Weighted Anderson clusters for a spin-½ Heisenberg strip with three sites, one triangle and five squares per cell

Each cell n ∈ ℤ has spins aₙ, bₙ and cₙ of length ½ (ħ = 1), and

H = Σₙ [1.5 (aₙ·bₙ + bₙ·cₙ) + aₙ·cₙ + aₙ·aₙ₊₁ + cₙ·cₙ₊₁ + cₙ·aₙ₊₂].

Bound the ground-state energy per cell, e, by sharing each coupling among its copies in a finite cluster, equally and then optimally.

Gaps come from the printed, rounded bounds.

If the translates of K add up to H, then e is at least K's lowest level. All bounds are verified and rounded outwards. On the consecutive sites c₁, a₂, b₂, c₂, a₃ (written c₁…a₃), equal shares give

K = (3/2) (a₂·b₂ + b₂·c₂) + a₂·c₂ + a₂·a₃ + c₁·c₂ + c₁·a₃.

The sectors of K begin at −2.25 for total spin ½ (5 multiplets), −0.75 for 3/2 (4) and 1.75 for 5/2 (1). So e ≥ −2.25.

On a₁…a₃, equal shares give

K = (3/4) (a₁·b₁ + a₂·b₂ + b₁·c₁ + b₂·c₂) + (1/2) (a₁·c₁ + a₂·c₂ + a₁·a₂ + a₂·a₃) + c₁·c₂ + c₁·a₃.

The sectors of K begin at −2.226 for total spin ½ (14 multiplets), −1.774 for 3/2 (14), −0.459 for 5/2 (6) and 1.75 for 7/2 (1). So e ≥ −2.226.

The lowest multiplet has ⟨b₁·c₁⟩ = −0.132 and ⟨b₂·c₂⟩ = −0.099; ⟨a₁·c₁⟩ = 0.040 and ⟨a₂·c₂⟩ = 0.004; ⟨a₁·a₂⟩ = −0.28 and ⟨a₂·a₃⟩ = −0.12. To first order, moving part of a positive coupling to a copy with a higher mean raises the level, though the joint optimum need not follow this for every copy. Optimizing and rounding gives

K = 0.1 a₁·b₁ + 1.4 a₂·b₂ + 0.3 b₁·c₁ + 1.2 b₂·c₂ + 0.2 a₁·c₁ + 0.8 a₂·c₂ + 0.2 a₁·a₂ + 0.8 a₂·a₃ + c₁·c₂ + c₁·a₃.

The sectors of K begin at −2.1963 for total spin ½, −2.155 for 3/2, −0.531 for 5/2 and 1.75 for 7/2. So e ≥ −2.197. This cluster's −2.196 in the table below uses the shares before rounding.

Matrix-product states of bond dimension χ give e ≤ −1.498 (χ = 2), −1.745 (χ = 4), −1.824 (χ = 8), −1.843 (χ = 16) and −1.847 (χ = 32 to 48). For 12 of the 25 clusters tried, picked by their results, the table has the lower bound with equal shares, that level's total spin, and the bound with optimized shares. A gap is the distance to −1.847 as a fraction of |e| ≈ 1.847.

cluster | spins | states | equal shares | total spin | gap | optimized | gap | time
c₁…a₃ | 5 | 32 | −2.25 | ½ | 22% | −2.25 | 22% | 0.02 s
b₁…a₃ | 6 | 64 | −2.457 | 1 | 33% | −2.25 | 22% | 0.03 s
a₁…a₃ | 7 | 128 | −2.226 | ½ | 21% | −2.196 | 19% | 0.05 s
c₁…a₄ | 8 | 256 | −2.176 | 0 | 18% | −1.982 | 7.3% | 0.06 s
b₁…a₄ | 9 | 512 | −2.229 | ½ | 21% | −1.982 | 7.3% | 0.1 s
a₁…a₄ | 10 | 1024 | −2.141 | 0 | 16% | −1.958 | 6.0% | 0.2 s
c₁…a₅ | 11 | 2048 | −2.027 | ½ | 9.7% | −1.938 | 4.9% | 0.4 s
a₁…c₄ | 12 | 4096 | −2.123 | 0 | 15% | −1.951 | 5.6% | 0.7 s
b₁…a₅ | 12 | 4096 | −2.122 | 0 | 15% | −1.929 | 4.4% | 0.8 s
c₁…b₅ | 12 | 4096 | −2.122 | 0 | 15% | −1.929 | 4.4% | 0.8 s
a₁…a₅ | 13 | 8192 | −2.023 | ½ | 9.5% | −1.920 | 4.0% | 1 s
c₁…a₆ | 14 | 16384 | −2.008 | 0 | 8.7% | −1.898 | 2.8% | 4 s

So −1.898 ≤ e ≤ −1.847. The lower bound comes from the row c₁…a₆, by a separate certificate that is not printed. Optimized, c₁…a₄ already beats the −2.008 of 14 spins with equal shares. On c₁…a₅ optimizing gains 0.089. With the rest kept equal, reweighting aₙ·bₙ and bₙ·cₙ alone recovers 74% of the unrounded gain; aₙ·cₙ, aₙ·aₙ₊₁, cₙ·cₙ₊₁ and cₙ·aₙ₊₂ alone, 38% (separate gains need not add up).

On c₁…a₆, the rounded shares below, listed from left to right, prove e ≥ −1.900. This cluster's −1.898 in the table above uses the shares before rounding. At the optimum, some state of the lowest level gives all copies of a term one mean. The means are uncertified.

term | copies' means at equal shares | new shares | common mean at the optimum | trial state
aₙ·bₙ | −0.71, −0.33, −0.33, −0.03 | 0.17, 0.49, 0.52, 0.32 | −0.361 | −0.359
bₙ·cₙ | −0.03, −0.33, −0.33, −0.71 | 0.32, 0.52, 0.49, 0.17 | −0.361 | −0.359
aₙ·cₙ | 0.01, −0.01, −0.01, 0.01 | 0.18, 0.32, 0.32, 0.18 | 0.032 | 0.029
aₙ·aₙ₊₁ | −0.14, −0.35, −0.18, −0.52 | 0.15, 0.34, 0.36, 0.15 | −0.272 | −0.261
cₙ·cₙ₊₁ | −0.52, −0.18, −0.35, −0.14 | 0.15, 0.36, 0.34, 0.15 | −0.272 | −0.261
cₙ·aₙ₊₂ | −0.36, −0.37, −0.37, −0.36 | 0.14, 0.36, 0.36, 0.14 | −0.304 | −0.279

Periodic rings have the uncertified energies per cell −1.7941 for 3 cells (above [−1.898, −1.847]), −1.8324 for 4 (above) and −1.8453 for 5 (above).

With coupling J on aₙ·cₙ, aₙ·aₙ₊₁, cₙ·cₙ₊₁ and cₙ·aₙ₊₂, the cluster a₁…a₃ has these rounded best shares. The upper bounds use χ ≤ 16.

J | equal-share bound | shares of aₙ·bₙ | bₙ·cₙ | aₙ·cₙ | aₙ·aₙ₊₁ | e ≥ | e ≤
0.25 | −1.610 | 0.85, 0.65 | 1, 0.5 | 0.65, −0.4 | 0.05, 0.2 | −1.588 | −1.530
0.5 | −1.769 | 0.4, 1.1 | 0.7, 0.8 | 0.45, 0.05 | 0.05, 0.45 | −1.731 | −1.586
1.5 | −2.928 | 0.3, 1.2 | 0.7, 0.8 | 0.9, 0.6 | 0.6, 0.9 | −2.842 | −2.336
2 | −3.735 | 0.4, 1.1 | 0.8, 0.7 | 1.3, 0.7 | 0.8, 1.2 | −3.585 | −2.956